Three charges: bounding the mean inverse distance of particle 2 from particle 3 from both sides by a moment bootstrap

Particles 1, 2 and 3 move with masses 1, 10 and 2 and charges −1, −1 and 2, and their centre of mass is at rest. The distances of 1 and 2 from 3 are a and b, and from each other u. Throughout, ∇² stands for Σ∇ᵢ²/mᵢ and ∇f·∇g for Σ∇ᵢf·∇ᵢg/mᵢ, summed over the moving particles. E is the ground-state energy. In units with ħ = 1, in which the Coulomb energy of unit charges at unit distance is 1,
  H = −∇²/2 + V, with V = −2/a − 2/b + 1/u.
Take it as known from a trial state that E ≤ −3.7888. The trial state's other means are not bounds, however. The task is to bound the mean inverse distance of particle 2 from particle 3 in the exact state, without a basis set.

The configurations are |a − b| ≤ u ≤ a + b. The cosines of the triangle's angles at 1, 2 and 3 are c₁ = (a² + u² − b²)/(2au), c₂ = (b² + u² − a²)/(2bu) and c = (a² + b² − u²)/(2ab). The lowest state is unique and has no nodes, so it is a function of a, b and u. With Δ = ∇²,
  |∇a|² = 3/2, |∇b|² = 3/5, |∇u|² = 11/10, ∇a·∇b = c/2, ∇a·∇u = c₁, ∇b·∇u = c₂/10, Δa = 3/a, Δb = 6/(5b), Δu = 11/(5u).
The quantity to bound is the mean of O = 1/b. In the trial state, which comes from a large variational calculation, this mean is about 3.31 (computed).

Let ψ be the lowest state, ⟨X⟩ the mean of X with weight |ψ|², and g = ∇ ln ψ. For any function f, ⟨f(H − E)⟩ = 0, which after integrating by parts reads
  ⟨f|g|²/2 + f(V − E) − Δf/4⟩ = 0.
For any vector field Y, integrating by parts gives
  ⟨Y·g + div Y/2⟩ = 0,
where div(h∇v) = ∇h·∇v + hΔv. Here Y and ∇f must stay bounded near the charges, have no jumps, and grow at most like a power, so that no boundary term is left. The bootstrap keeps a few of these identities, forgets that they come from a wave function, and allows any probability distribution of the configuration and of g that satisfies them. The bound is the most extreme mean of any allowed distribution. An identity that this distribution already satisfies can't improve it alone. One that it violates may not either, if other distributions tie with it. To prove a bound, add the identities with multipliers, so that f and Y become sums, and κ multiplies the virial theorem, ⟨|g|²/2 − V′/2⟩ = 0, where V′ is the derivative of V with respect to a dilation, which multiplies each term by its degree in length. Completing the square in g gives
  ⟨f(V − E) − κV′/2 − Δf/4 + div Y/2 − |Y|²/(2(f + κ))⟩ ≤ 0, provided that f ≥ 0 and f + κ ≥ 0.
As f ≥ 0, this stays true with E raised to −3.7888. Call the function in these brackets U. Then if O + U ≥ C everywhere, ⟨O⟩ ≥ C, and if O − U ≤ C everywhere, ⟨O⟩ ≤ C. “Proved” means that this was verified rigorously for all configurations by Bernstein subdivision. Proved bounds are rounded outwards. Limits are for ε → 0⁺, and a vanishing probability can still add to a mean that is large there. The distributions are rounded, so they meet even the kept identities only to within about 3% of their terms.

Each round scans a list of 27 simple identities (28 for the upper bound) for single additions, taking each f with its matching Y. It also looks for groups, by adding all the identities up to some degree and, if they gain, dropping the least useful in turn. It sets aside additions that gain too little, are numerically doubtful, or would bring more than 8 new identities or 18 in all. Of the rest it keeps the one with the largest estimate of ln(old gap/new gap)/(n + 1), even if another has a better bound. Here n is the number of identities added, and the gap is to the trial state's mean of O. Any other additions shown are picked afterwards, and only if their bounds are worse and don't nearly tie. The tests on the distributions also come afterwards, and play no part in the choice.

First the lower bound. Start with (1), (2) and (3):
  (1) f = 1: ⟨|g|²⟩/2 − 2⟨1/a⟩ − 2⟨1/b⟩ + ⟨1/u⟩ − E = 0.
  (2) Y = ∇a: ⟨∇a·g⟩ + 3⟨1/a⟩/2 = 0.
  (3) Y = ∇b: ⟨∇b·g⟩ + 3⟨1/b⟩/5 = 0.
With f = 0.51 and Y = 0.7∇a + 0.06∇b, ⟨O⟩ ≥ 1.1 is proved.
The allowed distribution with the smallest ⟨O⟩ is about this one (computed), which no wave function has:
  probability 1 at a = 1, b = 1/ε + 1, u = 1/ε (particle 2 far away, in line on the same side of 3), with g = −1.37∇a − 0.12∇b
  probability 1.2ε at a = 1 + ε, b = ε, u = 1 (particle 2 at 3, in line on the same side of 3), with g = −1.37∇a − 0.12∇b
  probability 0.37ε at a = ε, b = 1 + ε, u = 1 (particle 1 at 3, in line on the same side of 3), with g = −1.37∇a − 0.12∇b

Round 1. Some of the candidate identities, tested on this distribution with E = −3.7888:
  (4) f = u: ⟨u|g|²⟩/2 − 11⟨1/u⟩/20 + 1 − 2⟨u/a⟩ − 2⟨u/b⟩ − E⟨u⟩ = 0.
    Here the left side tends to +∞.
  (5) Y = u∇a: ⟨u∇a·g⟩ + 3⟨u/a⟩/2 + ⟨c₁⟩/2 = 0.
    Here the left side tends to −∞.
  (6) Y = u∇u: ⟨u∇u·g⟩ + 33/20 = 0.
    Here the left side tends to +∞.
  (7) f = b: ⟨b|g|²⟩/2 − 3⟨1/b⟩/10 − 2 − 2⟨b/a⟩ + ⟨b/u⟩ − E⟨b⟩ = 0.
    Here the left side tends to +∞.
  (8) Y = b∇a: ⟨b∇a·g⟩ + 3⟨b/a⟩/2 + ⟨c⟩/4 = 0.
    Here the left side tends to −∞.
  (9) Y = a∇a: ⟨a∇a·g⟩ + 9/4 = 0.
    Here the left side is −2.12 + 2.25 ≈ 0.13.
  (10) Y = a∇b: ⟨a∇b·g⟩ + 3⟨a/b⟩/5 + ⟨c⟩/4 = 0.
    Here the left side is −0.757 + 0.720 + 0.250 ≈ 0.213.
  (11) Y = u∇b: ⟨u∇b·g⟩ + 3⟨u/b⟩/5 + ⟨c₂⟩/20 = 0.
    Here the left side tends to −∞.
  (12) f = u²: ⟨u²|g|²⟩/2 − 33/20 − 2⟨u²/a⟩ − 2⟨u²/b⟩ + ⟨u⟩ − E⟨u²⟩ = 0.
    Here the left side tends to +∞.
  (13) Y = u²∇a: ⟨u²∇a·g⟩ + 3⟨u²/a⟩/2 + ⟨uc₁⟩ = 0.
    Here the left side tends to −∞.
  (14) Y = u²∇b: ⟨u²∇b·g⟩ + 3⟨u²/b⟩/5 + ⟨uc₂⟩/10 = 0.
    Here the left side tends to −∞.
  (15) The virial theorem, from ⟨[H, G]⟩ = 0 for the generator G of dilations: ⟨|g|²⟩/2 − ⟨1/a⟩ − ⟨1/b⟩ + ⟨1/u⟩/2 = 0.
    Here the left side is 1.49 − 1.37 − 1.20 + 0 ≈ −1.08.
  (16) Y = ∇u: ⟨∇u·g⟩ + 11⟨1/u⟩/10 = 0.
    Here the left side is 1.36 + 0 ≈ 1.36.
Adding identities to those kept so far would give (computed):
  (4), (5) and (11): no gain (meaning under about 1% of what is left to gain)
  (12), (13) and (14): no gain
  (15): ⟨O⟩ ≥ 1.54
  (16): no gain
  (4), (5), (6), (7), (8), (9), (10) and (15): ⟨O⟩ ≥ 2.55
Keep (4), (5), (6), (7), (8), (9), (10) and (15). Leaving one of them out would give, for example (computed):
  (4), (5), (6), (7), (8), (9) and (10) alone: ⟨O⟩ ≥ 2.27
  (4), (5), (6), (7), (8), (10) and (15) alone: ⟨O⟩ ≥ 2.05
With f = 0.82 + 0.24b + 0.3u, Y = (0.71 − 0.6a + 0.3b + 0.61u)∇a + (0.4 + a)∇b + 0.2u∇u and κ = −0.6, ⟨O⟩ ≥ 2.52 is proved.

Round 2. Some of the candidate identities:
  (17) f = au: ⟨au|g|²⟩/2 − 11⟨a/u⟩/20 − 3⟨u/a⟩/4 + ⟨a⟩ − 2⟨au/b⟩ − 2⟨u⟩ − ⟨c₁⟩/2 − E⟨au⟩ = 0.
  (18) Y = au∇b: ⟨au∇b·g⟩ + 3⟨au/b⟩/5 + ⟨ac₂⟩/20 + ⟨uc⟩/4 = 0.
  (19) f = a: ⟨a|g|²⟩/2 − 3⟨1/a⟩/4 − 2 − 2⟨a/b⟩ + ⟨a/u⟩ − E⟨a⟩ = 0.
Adding identities to those kept so far would give (computed):
  (16): no gain
  (11), (16), (17) and (18): ⟨O⟩ ≥ 2.82
  (11): ⟨O⟩ ≥ 2.67
  (19): ⟨O⟩ ≥ 2.56
Keep (11), (16), (17) and (18). Leaving one of them out would give, for example (computed):
  (16), (17) and (18) alone: ⟨O⟩ ≥ 2.70
  (11), (17) and (18) alone: ⟨O⟩ ≥ 2.77
With f = 0.826 + 0.14b + 0.636u + 0.07au, Y = (0.772 − 0.53a + 0.6b + 0.49u)∇a + (0.4 + 0.5a + 1.6u + 0.24au)∇b + (0.86u − 0.2)∇u and κ = −0.5, ⟨O⟩ ≥ 2.79 is proved.
One more round was tried, but did not end in a better proved bound.

Now the upper bound. Start with (1), (2) and (3).
With f = 0.52 and Y = 0.7∇a + 3.4∇b, ⟨O⟩ ≤ 7.7 is proved.
The allowed distribution with the largest ⟨O⟩ is about this one (computed), which no wave function has:
  probability 1 at a = 1, b = 1/ε + 1, u = 1/ε (particle 2 far away, in line on the same side of 3), with g = −1.3∇a − 6.54∇b
  probability 7.7ε at a = 1 + ε, b = ε, u = 1 (particle 2 at 3, in line on the same side of 3), with g = −1.3∇a − 6.54∇b
  probability 2.5ε at a = ε, b = 1 + ε, u = 1 (particle 1 at 3, in line on the same side of 3), with g = −1.3∇a − 6.54∇b

Round 1. Some of the candidate identities, tested on this distribution with E = −3.7888:
  (15) as above.
    Here the left side is 18.3 − 3.5 − 7.7 + 0 ≈ 7.1.
  (19) as above.
    Here the left side is 18.3 − 2.6 − 2.0 − 15.4 + 0 + 3.8 ≈ 2.1.
  (9) as above.
    Here the left side is −5.22 + 2.25 ≈ −2.97.
  (10) as above.
    Here the left side is −4.57 + 4.62 + 0.25 ≈ 0.30.
  (4) as above.
    Here the left side tends to +∞.
  (5) as above.
    Here the left side tends to −∞.
  (11) as above.
    Here the left side tends to −∞.
Adding identities to those kept so far would give (computed):
  (15): ⟨O⟩ ≤ 4.6
  (9), (10) and (19): no gain
  (4), (5) and (11): no gain
Keep (15). With f = 0.002, Y = 0.47∇a + 2.84∇b and κ = 0.7, ⟨O⟩ ≤ 4.63 is proved.

Round 2. Some of the candidate identities:
  (20) Y = b∇b: ⟨b∇b·g⟩ + 9/10 = 0.
  (21) Y = au∇a: ⟨au∇a·g⟩ + 9⟨u⟩/4 + ⟨ac₁⟩/2 = 0.
  (22) f = ab: ⟨ab|g|²⟩/2 − 3⟨a/b⟩/10 − 3⟨b/a⟩/4 − 2⟨a⟩ + ⟨ab/u⟩ − 2⟨b⟩ − ⟨c⟩/4 − E⟨ab⟩ = 0.
  (23) Y = ab∇a: ⟨ab∇a·g⟩ + 9⟨b⟩/4 + ⟨ac⟩/4 = 0.
  (24) Y = ab∇b: ⟨ab∇b·g⟩ + 9⟨a⟩/10 + ⟨bc⟩/4 = 0.
Adding identities to those kept so far would give (computed):
  (9), (10) and (19): no gain
  (17), (18) and (21): no gain
  (22), (23) and (24): no gain
  (4), (5), (9), (10), (16), (19) and (20): ⟨O⟩ ≤ 3.77
Keep (4), (5), (9), (10), (16), (19) and (20). Leaving one of them out would give, for example (computed):
  (4), (5), (10), (16), (19) and (20) alone: ⟨O⟩ ≤ 4.18
  (4), (5), (9), (10), (16) and (19) alone: ⟨O⟩ ≤ 4.28
With f = 0.28a + 0.11u, Y = (0.68 − 0.27a + 0.18u)∇a + (3.03 + 1.3a − 0.15b)∇b + 0.7∇u and κ = 0.8, ⟨O⟩ ≤ 3.79 is proved.

Round 3. Some of the candidate identities:
  (25) Y = b∇u: ⟨b∇u·g⟩ + 11⟨b/u⟩/10 + ⟨c₂⟩/20 = 0.
Adding identities to those kept so far would give (computed):
  (8): no gain
  (6), (8) and (11): ⟨O⟩ ≤ 3.65
  (7) and (8): ⟨O⟩ ≤ 3.76
  (6): ⟨O⟩ ≤ 3.75
  (25): no gain
Keep (6), (8) and (11). Leaving one of them out would give, for example (computed):
  (8) and (11) alone: no gain
  (6) and (11) alone: ⟨O⟩ ≤ 3.70
With f = 0.4a + 0.59u, Y = (0.734 − 0.45a + 0.3b + 0.51u)∇a + (3.04 + 1.9a − 0.37b + 1.4u)∇b + (0.3 + 0.7u)∇u and κ = 0.8, ⟨O⟩ ≤ 3.67 is proved.

Round 4. Some of the candidate identities:
  (26) f = b²: ⟨b²|g|²⟩/2 − 9/10 − 2⟨b²/a⟩ + ⟨b²/u⟩ − 2⟨b⟩ − E⟨b²⟩ = 0.
  (27) Y = b²∇a: ⟨b²∇a·g⟩ + 3⟨b²/a⟩/2 + ⟨bc⟩/2 = 0.
  (28) Y = b²∇b: ⟨b²∇b·g⟩ + 6⟨b⟩/5 = 0.
Adding identities to those kept so far would give (computed):
  (25): ⟨O⟩ ≤ 3.65
  (7): ⟨O⟩ ≤ 3.63
  (26), (27) and (28): ⟨O⟩ ≤ 3.54
Keep (26), (27) and (28). With f = 0.0009 + 1.01a + 0.09981u + 0.06b², Y = (1.078 − 0.1a + 0.08b + 0.19u + 0.08b²)∇a + (3.07 + 4.3a − 0.18b − 0.6u + 0.07b²)∇b + (0.8u − 0.005)∇u and κ = 0.84, ⟨O⟩ ≤ 3.55 is proved.

Together, 2.79 ≤ ⟨O⟩ ≤ 3.55.